Density-matrix bounds for hydrazine (H₂NNH₂) as its N1–H2 and N2–H4 bonds stretch, (6e, 6o)

The model geometry is C2, with these bond lengths in Å: N1–N2 1.40; N1–H1, N2–H3 1.02; N1–H2, N2–H4 1.01. Angles: H1–N1–N2 114°, H2–N1–N2 110°. Dihedrals: H1–N1–N2–H3 −32°, H2–N1–N2–H3 91°. From there N1–H2 and N2–H4 are set to r = 0.9, 1.01, 1.2, 1.5, 1.7, 2 and 2.5 Å, the pieces moving rigidly. At each point H is the Coulomb Hamiltonian of 6 electrons in the 6 natural orbitals of a ¹A CASSCF/cc-pVDZ solution, with 6 inner orbitals (3 a, 3 b) kept full. This finite model is defined by its integrals in double precision, and its lower bounds say nothing about the continuum.

Orbitals at 1.01 Å (C2 labels; main atomic weights):
1 (b): mixed; N 2p 54%, H2/H4 1s 33%
2 (a): mixed; N 2p 53%, H2/H4 1s 33%
3 (a): σ(N1–N2); N 2p 86%, H2/H4 1s 8%
4 (b): σ*(N1–N2); N 2p 61%, N 2s 30%
5 (a): σ*(N1–H2, N2–H4); H2/H4 1s 52%, N 2p 31%
6 (b): σ*(N1–H2, N2–H4); H2/H4 1s 56%, N 2p 35%

E(r) is H's lowest singlet eigenvalue, in millihartree (mEh) from −111.185 hartree. The correlation energy will mean its depth below the restricted Hartree–Fock solution of H that is reached from Φ, the closed-shell determinant of these orbitals with most weight in that state. How do the lower bounds hold up along this path, and do MP2 or coupled cluster fall below them?

Energy bounds are rounded outwards (lower ones down, upper ones up), and MP2, CCSD and CCSD(T) energies towards E. The bounds' gaps, and the percentages that follow, come from the printed numbers.

⟨H⟩ is linear in the one- and two-electron density matrices (the moments), so its minimum under conditions that every state obeys is a lower bound, here certified in interval arithmetic. The minimizing moments are called the optimum. With annihilators a, occupations n = a†a and their total N, ⟨B†B⟩ ≥ 0 for any linear combination B of monomials aa (D), a†a† (Q) or a†a (G). For aaa (T1) or a†aa (T2), the three-electron terms cancel in ⟨B†B + BB†⟩ ≥ 0. The moments are spin-invariant, and obey the sum rules ⟨X(N − 6)⟩ = ⟨XS_z⟩ = 0 for X = 1 or a†a.

Full CI gives the trial state Ψ (¹A), which is numerically exact, so the gaps below are the lower bounds' own slack.
r | natural occupations | weight of Φ | correlation energy | E ≤
0.9 Å | 1.99 1.99 1.98 0.02 0.01 0.01 | 0.97 | 60.3 | −36.362
1.01 Å | 1.98 1.98 1.98 0.02 0.02 0.02 | 0.97 | 67.7 | −67.502
1.2 Å | 1.97 1.97 1.96 0.04 0.04 0.02 | 0.95 | 83.0 | −34.446
1.5 Å | 1.97 1.92 1.88 0.11 0.09 0.03 | 0.89 | 116 | 69.266
1.7 Å | 1.97 1.87 1.73 0.27 0.13 0.03 | 0.79 | 150 | 123.920
2 Å | 1.96 1.84 1.24 0.76 0.16 0.04 | 0.55 | 238 | 152.194
2.5 Å | 1.96 1.85 1.03 0.96 0.15 0.04 | 0.47 | 344 | 144.383

Lower bounds, with each gap as a share of the correlation energy:
r | DQ | DQG | DQG+T1 | DQG+T1+T2
0.9 Å | −150.0 (188%) | −39.04 (4.4%) | −36.774 (0.68%) | −36.419 (0.095%)
1.01 Å | −196.3 (190%) | −70.65 (4.6%) | −68.039 (0.79%) | −67.579 (0.11%)
1.2 Å | −194.6 (193%) | −38.81 (5.3%) | −35.308 (1.0%) | −34.572 (0.15%)
1.5 Å | −307 (324%) | 60.84 (7.3%) | 67.479 (1.5%) | 68.976 (0.25%)
1.7 Å | −352 (317%) | 111.63 (8.2%) | 121.18 (1.8%) | 123.364 (0.37%)
2 Å | −365 (217%) | 141.42 (4.5%) | 149.55 (1.1%) | 151.532 (0.28%)
2.5 Å | −347 (143%) | 138.40 (1.7%) | 142.442 (0.56%) | 143.998 (0.11%)
mean seconds | 0.05 | 0.1 | 0.2 | 0.8

Next is the DQG optimum, uncertified. An eigenvalue is the least value of a condition's mean square over B with coefficients of norm 1 (– if above −10⁻⁵).
r | DQG gap | largest difference from Ψ's occupations | T1 eigenvalue | T2 eigenvalue | gap closed by T1
0.9 Å | 2.678 | 0.0013 | −0.0020 | −0.0032 | 85%
1.01 Å | 3.148 | 0.0024 | −0.0023 | −0.0039 | 83%
1.2 Å | 4.364 | 0.0037 | −0.0038 | −0.0057 | 80%
1.5 Å | 8.426 | 0.0098 | −0.011 | −0.016 | 79%
1.7 Å | 12.29 | 0.011 | −0.016 | −0.025 | 78%
2 Å | 10.774 | 0.033 | −0.017 | −0.027 | 75%
2.5 Å | 5.983 | 0.016 | −0.024 | −0.038 | 68%

At 1.01 Å, Ψ has the leading weights |222000⟩ 0.968, |220200⟩ 0.0057, |112011⟩ 0.0053 (digits are occupations of that point's natural orbitals, in order). The DQG optimum violates T2, for example on orbitals 3 [σ(N1–N2)], 4 [σ*(N1–N2)] and 6 [σ*(N1–H2, N2–H4)]. Take B₁ = a†₄↓a₆↑a₃↑ and B₂ = a†₄↓a₄↑a₃↑ (braces are anticommutators).
rounded mean of | Ψ | DQG
{B₁†, B₁} = n₃↑(1−n₄↓)n₆↑ + (1−n₃↑)n₄↓(1−n₆↑) = n₄↓ − n₃↑n₄↓ + n₃↑n₆↑ − n₄↓n₆↑ | 0.0128 | 0.0122
{B₂†, B₂} = n₃↑n₄↑(1−n₄↓) + (1−n₃↑)(1−n₄↑)n₄↓ | 0.0025 | 0.0009
{B₁†, B₂} = [n₃↑(1−n₄↓) − (1−n₃↑)n₄↓]a†₆↑a₄↑ = (n₃↑ − n₄↓)a†₆↑a₄↑ | 0.0054 | 0.0047
In the last column the cross term's size exceeds the Cauchy–Schwarz limit √(0.0122×0.0009) = 0.0033. For B = B₁ − 2B₂, ⟨B†B + BB†⟩ = 0.0122 + 4×0.0009 − 4×0.0047 = −0.0030, against 0.0012 in Ψ. Alone, this 2×2 block gives E ≥ −70.54, closing 3.5% of the gap.

That optimum also violates T1, for example on orbitals 1, 2 [mixed], 3 [σ(N1–N2)], 4 [σ*(N1–N2)] and 5 [σ*(N1–H2, N2–H4)]. Take B₁ = a₅↑a₃↑a₂↑ and B₂ = a₄↑a₃↑a₁↑.
rounded mean of | Ψ | DQG
{B₁†, B₁} = n₂↑n₃↑n₅↑ + (1−n₂↑)(1−n₃↑)(1−n₅↑) = 1 − n₂↑ − n₃↑ − n₅↑ + n₂↑n₃↑ + n₂↑n₅↑ + n₃↑n₅↑ | 0.0045 | 0.0039
{B₂†, B₂} = n₁↑n₃↑n₄↑ + (1−n₁↑)(1−n₃↑)(1−n₄↑) | 0.0029 | 0.0024
{B₁†, B₂} = [n₃↑ + (1−n₃↑)]a†₂↑a†₅↑a₄↑a₁↑ = a†₂↑a†₅↑a₄↑a₁↑ | 0.0031 | 0.0038
In the last column the cross term's size exceeds the Cauchy–Schwarz limit √(0.0039×0.0024) = 0.0031. For B = B₁ − B₂, ⟨B†B + BB†⟩ = 0.0039 + 0.0024 − 2×0.0038 = −0.0013, against 0.0012 in Ψ. Alone, this 2×2 block gives E ≥ −70.62, closing 1.0% of the gap.

At 1.7 Å, where the DQG gap is largest in mEh, Ψ has the leading weights |222000⟩ 0.795, |220200⟩ 0.086, |211110⟩ 0.069. The DQG optimum violates T1, for example on orbitals 2 [mixed], 3 [σ(N1–H2, N2–H4)], 4 [σ*(N1–H2, N2–H4)] and 5 [mixed]. Take B₁ = a₅↑a₂↓a₂↑ and B₂ = a₄↓a₃↑a₂↑.
rounded mean of | Ψ | DQG
{B₁†, B₁} = n₂↑n₂↓n₅↑ + (1−n₂↑)(1−n₂↓)(1−n₅↑) = 1 − n₂↑ − n₂↓ − n₅↑ + n₂↑n₂↓ + n₂↑n₅↑ + n₂↓n₅↑ | 0.012 | 0.006
{B₂†, B₂} = n₂↑n₃↑n₄↓ + (1−n₂↑)(1−n₃↑)(1−n₄↓) | 0.005 | 0.003
{B₁†, B₂} = [n₂↑ + (1−n₂↑)]a†₂↓a†₅↑a₄↓a₃↑ = a†₂↓a†₅↑a₄↓a₃↑ | −0.007 | −0.011
In the last column the cross term's size exceeds the Cauchy–Schwarz limit √(0.006×0.003) = 0.004. For B = B₁ + B₂, ⟨B†B + BB†⟩ = 0.006 + 0.003 − 2×0.011 = −0.013, against 0.003 in Ψ. Alone, this 2×2 block gives E ≥ 112.25, closing 5.0% of the gap.

That optimum also violates T2, for example on orbitals 2 [mixed], 4 [σ*(N1–H2, N2–H4)] and 5 [mixed]. Take B₁ = a†₅↓a₄↑a₂↑ and B₂ = a†₄↓a₅↑a₂↑.
rounded mean of | Ψ | DQG
{B₁†, B₁} = n₂↑n₄↑(1−n₅↓) + (1−n₂↑)(1−n₄↑)n₅↓ = n₅↓ + n₂↑n₄↑ − n₂↑n₅↓ − n₄↑n₅↓ | 0.101 | 0.102
{B₂†, B₂} = n₂↑(1−n₄↓)n₅↑ + (1−n₂↑)n₄↓(1−n₅↑) | 0.013 | 0.006
{B₁†, B₂} = −[n₂↑ + (1−n₂↑)]a†₄↑a†₄↓a₅↓a₅↑ = −a†₄↑a†₄↓a₅↓a₅↑ | −0.032 | −0.039
In the last column the cross term's size exceeds the Cauchy–Schwarz limit √(0.102×0.006) = 0.025. For B = B₁ + 2B₂, ⟨B†B + BB†⟩ = 0.102 + 4×0.006 − 4×0.039 = −0.030, against 0.025 in Ψ. Alone, this 2×2 block gives E ≥ 112.09, closing 3.7% of the gap.

At 2.5 Å, Ψ has the leading weights |222000⟩ 0.468, |220200⟩ 0.436, |202020⟩ 0.033. The DQG optimum violates T1, for example on orbitals 2 [π(N1–N2)], 3, 4 [nonbonding] and 5 [π*(N1–N2)]. Take B₁ = a₅↑a₃↓a₃↑ and B₂ = a₄↑a₃↑a₂↓.
rounded mean of | Ψ | DQG
{B₁†, B₁} = n₃↑n₃↓n₅↑ + (1−n₃↑)(1−n₃↓)(1−n₅↑) = 1 − n₃↑ − n₃↓ − n₅↑ + n₃↑n₃↓ + n₃↑n₅↑ + n₃↓n₅↑ | 0.483 | 0.466
{B₂†, B₂} = n₂↓n₃↑n₄↑ + (1−n₂↓)(1−n₃↑)(1−n₄↑) | 0.002 | 0.002
{B₁†, B₂} = −[n₃↑ + (1−n₃↑)]a†₃↓a†₅↑a₄↑a₂↓ = −a†₃↓a†₅↑a₄↑a₂↓ | −0.020 | −0.081
In the last column the cross term's size exceeds the Cauchy–Schwarz limit √(0.466×0.002) = 0.031. For B = B₁ + 4B₂, ⟨B†B + BB†⟩ = 0.466 + 16×0.002 − 8×0.081 = −0.150, against 0.355 in Ψ. Alone, this 2×2 block, the better of two tried, gives E ≥ 138.80, closing 6.7% of the gap.

MP2, CCSD (iterated from the CISD amplitudes) and CCSD(T) are floating-point values for the same H, on the restricted Hartree–Fock solution that Φ relaxes to. A value below a lower bound is marked with the first rung that shows it. A ? means that the printed bounds do not decide. Unmarked values lie above E.
r | HOMO–LUMO gap (hartree) | MP2 | CCSD | CCSD(T)
0.9 Å | 1.35 | −20.8 | −36.266 | −36.317
1.01 Å | 1.29 | −49.0 | −67.374 | −67.442
1.2 Å | 1.01 | −9.2 | −34.23 | −34.342
1.5 Å | 0.61 | 111.5 | 69.94 | 69.52
1.7 Å | 0.43 | 185.7 | 124.60 | 123.45 ?
2 Å | 0.26 | 264.6 | 146.8 < DQG+T1 | 141.8 < DQG+T1
2.5 Å | 0.13 | 198.4 | 144.08 ? | 134.8 < DQG
CCSD is below this H's exact energy at 2 Å, by at least 151.532 − 146.8 = 4.732 mEh (2.0% of the correlation energy). CCSD(T) is below this H's exact energy at 2 Å and 2.5 Å, at 2 Å by at least 151.532 − 141.8 = 9.732 mEh (4.1% of the correlation energy).

One point's lower bound and another's upper bound enclose E(2.5 Å) − E(1.01 Å), which the trial energies put at 211.885.
conditions | at least | at most | width over that
DQG | 138.40 − (−67.502) = 205.902 | 144.383 − (−70.65) = 215.033 | 4.3%
DQG+T1 | 142.442 − (−67.502) = 209.944 | 144.383 − (−68.039) = 212.422 | 1.2%
DQG+T1+T2 | 143.998 − (−67.502) = 211.5 | 144.383 − (−67.579) = 211.962 | 0.22%
DQG proves that 1.01 Å is the lowest of these points in this orbital space, whereas DQ cannot rule out 0.9 Å, 1.2 Å, 1.5 Å, 1.7 Å, 2 Å or 2.5 Å.